A one-dimensional cluster A₂BC with contact forces

The real line holds two bosons A of mass 9, one particle B of mass 2 and one particle C of mass 2. H = Σpᵢ²/2mᵢ + Σgᵢⱼδ(xᵢ − xⱼ) over six pairs (ħ = 1), where g(AA) = −2, g(AB) = −3, g(AC) = −4 and g(BC) = −1. Is A₂BC stable, and where is the bottom E of its spectrum?

Decimal bounds, including those on the margin of stability, are rounded outwards (lower ones down, upper ones up). Percentages come from the printed bounds.

A pair of reduced mass μ has the cusp exp(−κ|x|), with κ = −μg: κ(AA) = 2 × 9/2 = 9, κ(AB) = 3 × 18/11 = 54/11, κ(AC) = 4 × 18/11 = 72/11 and κ(BC) = 1 × 1 = 1. So A₂ is bound at −½ × 9 × 2 = −9, AB is bound at −½ × 54/11 × 3 = −81/11, AC is bound at −½ × 72/11 × 4 = −144/11 and BC is bound at −½ × 1 × 1 = −1/2.

Hall–Post: the internal kinetic energy is the sum of the pairs' relative ones with weights (mᵢ + mⱼ)/22, and each weight divides that pair's energy. That gives E ≥ −9/(9/11) − 2 × (81/11)/(1/2) − 2 × (144/11)/(1/2) − (1/2)/(2/11) = −4205/44 ≥ −95.5682.

Barta: E is at least the least Hψ/ψ of any positive ψ. The product ψ of the six cusps cancels every δ, and decays in each gap at the rate a = Σκ of the pairs spanning it. With vᵢ = −∂ᵢ ln ψ/mᵢ, the six orderings up to reflection have
ordering | a | v | Hψ/ψ = −Σ½mv² | probability, rounded to sum to 1
AABC | 225/11, 252/11, 155/11 | −25/11, −3/11, 97/22, 155/22 | −5625/242 − 81/242 − 9409/484 − 24025/484 = −22423/242 | 0.1330
AACB | 225/11, 252/11, 119/11 | −25/11, −3/11, 133/22, 119/22 | −5625/242 − 81/242 − 17689/484 − 14161/484 = −21631/242 | 0.1733
ABAC | 225/11, 236/11, 155/11 | −25/11, −1/2, 9/11, 155/22 | −5625/242 − 1/4 − 729/242 − 24025/484 = −18427/242 | 0.1421
ABCA | 225/11, 236/11, 225/11 | −25/11, −1/2, 1/2, 25/11 | −5625/242 − 1/4 − 1/4 − 5625/242 = −11371/242 | 0.0979
ACAB | 225/11, 236/11, 119/11 | −25/11, −1/2, 13/11, 119/22 | −5625/242 − 1/4 − 1521/242 − 14161/484 = −14287/242 | 0.1851
BAAC | 119/11, 236/11, 155/11 | −119/22, −13/11, 9/11, 155/22 | −14161/484 − 1521/242 − 729/242 − 24025/484 = −21343/242 | 0.2686
The least value, in AABC, proves E ≥ −22423/242 ≥ −92.6571. The probabilities go as 1/Πa, and averaging with their unrounded values gives E ≤ −77.8535.

The v need not be a gradient. Squaring ∂ᵢ + mᵢvᵢ proves E ≥ −max Σ½mv² whenever the separation speeds of two neighbours, before and after their exchange, add up to at least −2g: 4 for AA, 6 for AB, 8 for AC and 2 for BC. The optimum rounds to this, with v reversed and negated in mirror images.
ordering | v | Σ½mv²
AABC | −2.17, −0.17, 4.06, 6.44 | 79.2773
AACB | −2.19, −0.19, 5.54, 5.16 | 79.0621
ABAC | −2.55, −0.55, 1.22, 6.54 | 79.03315
ABCA | −2.91, −0.68, 0.32, 3 | 79.17125
ACAB | −2.81, −0.55, 1.72, 5.49 | 79.28785
BAAC | −5.16, −1.16, 0.84, 6.58 | 79.1524
In BAAC, for instance, BA has 4 + 2 = 6 with ABAC, AA has 2 × 2 = 4 and AC has 5.74 + 2.26 = 8 with BACA. Hence E ≥ −79.28785.

For an upper bound, let the rate in a gap depend freely on the two groups that it separates: a = 21.9 for A–ABC, 10.5 for B–A₂C, 13.3 for C–A₂B, 21.9 for A₂–BC and 22.8 for AB–AC.
ordering | probability, rounded to sum to 1 | v | Σ½mv² | contacts Σga
AABC | 0.1422 | −73/30, 0, 4.3, 6.65 | 89.36 | −43.8 − 65.7 − 13.3 = −122.8
AACB | 0.1802 | −73/30, 0, 5.7, 5.25 | 86.70 | −43.8 − 87.6 − 10.5 = −141.9
ABAC | 0.1366 | −73/30, −0.45, 19/18, 6.65 | 76.08 | −65.7 − 68.4 − 53.2 = −187.3
ABCA | 0.0830 | −73/30, −0.45, 0.45, 73/30 | 53.70 | −65.7 − 22.8 − 87.6 = −176.1
ACAB | 0.1731 | −73/30, −0.45, 41/30, 5.25 | 62.82 | −87.6 − 91.2 − 31.5 = −210.3
BAAC | 0.2849 | −5.25, −41/30, 19/18, 6.65 | 85.20 | −31.5 − 45.6 − 53.2 = −130.3
The unrounded entries give E ≤ −78.4259, and sums of 3, 8 and 24 such functions, with identical particles told apart and then symmetrized, give −78.4951, −78.6471 and −78.6673 (1.4 s).

Against E ≤ −78.6673, relative gaps are 21% for Hall–Post, 18% for Barta and 0.63% for the unrounded v, whose bound is −79.1606 (20 ms). Uncertified, the optimum's multipliers (and the trial state) give probability 0.299 (0.288) to BAAC, 0.192 (0.184) to AACB and 0.156 (0.169) to ACAB, the trial state's three likeliest orderings, while ⟨δ⟩ is 12.99 (13.38) for AA, 8.03 (7.98) for AB, 9.80 (9.62) for AC and 5.76 (5.71) for BC.

The same bound on the fragments gives thresholds of at least −49.0001 for B + A₂C, at least −32.4262 for C + A₂B, at least −23.8311 for A + ABC, −225/11 for AB + AC and −19/2 for A₂ + BC. So A₂BC is stable, by at least 29.6672, or about 38% of |E|.